An expectation value from energy bounds for a linear rotor in an axial field

(a) A linear rotor has H = L² + V with V = −2 cos θ + cos²θ, in units of its rotational constant. E₀ is its lowest energy. Enclose ⟨cos θ⟩₀, the average in the eigenstate of energy E₀.
(b) As in (a), with V = −2 cos θ + 2 cos²θ.

Bounds are rounded outwards (lower ones down, upper ones up). Gaps and percentages come from the rounded numbers as printed.

(a) The ground state has no node, so work among functions of θ alone. Here ∇²ψ = ψ″ + ψ′ cot θ, with weight sin θ. With c = cos θ ∈ [−1, 1], V = c² − 2c.

If H + λO ≥ e, then E₀ + λ⟨O⟩₀ ≥ e. With an upper bound on E₀, each sign of λ bounds ⟨O⟩₀ from one side. Here O = c. Take ψ = 1 + 3c/4 + c²/20, so that ψ′ = (−c/10 − 3/4) sin θ. Averaging over the normalized measure, ⟨cⁿ⁺²⟩/⟨cⁿ⟩ = (n + 1)/(n + 3) and odd moments vanish, so ⟨c²⟩ = 1/3, ⟨c⁴⟩ = 1/5 and ⟨c⁶⟩ = 1/7. Then
  norm = ⟨c⁴/400 + 3c³/40 + 53c²/80 + 3c/2 + 1⟩ = 1/2000 + 53/240 + 1 = 458/375
  kinetic = ⟨−c⁴/100 − 3c³/20 − 221c²/400 + 3c/20 + 9/16⟩ = −1/500 − 221/1200 + 9/16 = 1129/3000
  potential = ⟨c⁶/400 + 7c⁵/100 + 41c⁴/80 + 7c³/40 − 2c² − 2c⟩ = 1/2800 + 41/400 − 2/3 = −296/525
and E₀ ≤ (1129/3000 − 296/525)/(458/375) = −3937/25648 < −0.1535. That decimal is used below.

For real W(θ), integrating ‖ψ′ + Wψ‖² by parts gives H = A†A + U, with A = d/dθ + W and U = V + div W − W², where div W = W′ + W cot θ. As A†A ≥ 0, H ≥ inf U, and a number lies under U if the difference can be written with no negative term.

With λ = 1/2, V becomes c² − 3c/2. For W = (9/16 − 5c/16) sin θ,
  div W = −15c²/16 + 9c/8 + 5/16 and W² = −25c⁴/256 + 45c³/128 − 7c²/32 − 45c/128 + 81/256
  U = 25c⁴/256 − 45c³/128 + 9c²/32 − 3c/128 − 1/256
  U + 1/100 = (75/3328)(c − 13/25)² + c²(1 − c)(65/256 − 25c/256) + c²/208 ≥ 0
so H + (1/2)O ≥ −1/100 = −0.01. Hence ⟨O⟩₀ ≥ (−1/100 + 0.1535)/(1/2) = 287/1000 = 0.287.

With λ = −1/2, V becomes c² − 5c/2. For W = (13/15 − c/3) sin θ,
  div W = −c² + 26c/15 + 1/3 and W² = −c⁴/9 + 26c³/45 − 16c²/25 − 26c/45 + 169/225
  U = c⁴/9 − 26c³/45 + 16c²/25 − 17c/90 − 94/225
  U + 7/16 = (c − 1/5)²(1 − c)(19/45 − c/9) + (c/750 + 17/6000) ≥ 0
so H − (1/2)O ≥ −7/16 > −0.438. Hence ⟨O⟩₀ ≤ (−7/16 + 0.1535)/(−1/2) = 71/125 = 0.568.

So 0.287 ≤ ⟨cos θ⟩₀ ≤ 0.568, a gap of 62% of the observable's standard deviation (0.451). Numerically (uncertified) ⟨cos θ⟩₀ ≈ 0.4247. On the same scale the lower bound misses it by 31%, and the upper by 32%.

(b) With c = cos θ ∈ [−1, 1], V = 2c² − 2c.

Take ψ = 1 + 2c/3 − c²/12, so that ψ′ = (c/6 − 2/3) sin θ. Averaging over the normalized measure, ⟨cⁿ⁺²⟩/⟨cⁿ⟩ = (n + 1)/(n + 3) and odd moments vanish, so ⟨c²⟩ = 1/3, ⟨c⁴⟩ = 1/5 and ⟨c⁶⟩ = 1/7. Then
  norm = ⟨c⁴/144 − c³/9 + 5c²/18 + 4c/3 + 1⟩ = 1/720 + 5/54 + 1 = 2363/2160
  kinetic = ⟨−c⁴/36 + 2c³/9 − 5c²/12 − 2c/9 + 4/9⟩ = −1/180 − 5/36 + 4/9 = 3/10
  potential = ⟨c⁶/72 − 17c⁵/72 + 7c⁴/9 + 19c³/9 − 2c²/3 − 2c⟩ = 1/504 + 7/45 − 2/9 = −163/2520
and E₀ ≤ (3/10 − 163/2520)/(2363/2160) = 3558/16541 < 0.2152. That decimal is used below.

With λ = 1/2, V becomes 2c² − 3c/2. For W = (12/25 − 14c/25) sin θ,
  div W = −42c²/25 + 24c/25 + 14/25 and W² = −196c⁴/625 + 336c³/625 + 52c²/625 − 336c/625 + 144/625
  U = 196c⁴/625 − 336c³/625 + 148c²/625 − 3c/1250 + 206/625
  U − 13/40 = (196/625)c²(c − 6/7)² + (4/625)(c − 3/16)² + 7/1600 ≥ 0
so H + (1/2)O ≥ 13/40 = 0.325. Hence ⟨O⟩₀ ≥ (13/40 − 0.2152)/(1/2) = 549/2500 > 0.219.

With λ = −1, V becomes 2c² − 3c. For W = (22/25 − 13c/25) sin θ,
  div W = −39c²/25 + 44c/25 + 13/25 and W² = −169c⁴/625 + 572c³/625 − 63c²/125 − 572c/625 + 484/625
  U = 169c⁴/625 − 572c³/625 + 118c²/125 − 203c/625 − 159/625
  U + 3/10 = (c − 1/4)²[(1 − c)(637/1250 − 169c/625) + 11/400] + (77/6400 − 3c/400) ≥ 0
so H − O ≥ −3/10 = −0.3. Hence ⟨O⟩₀ ≤ (−3/10 − 0.2152)/(−1) = 322/625 < 0.516.

So 0.219 ≤ ⟨cos θ⟩₀ ≤ 0.516, a gap of 65% of the observable's standard deviation (0.457). Numerically (uncertified) ⟨cos θ⟩₀ ≈ 0.3709. On the same scale the lower bound misses it by 33%, and the upper by 32%.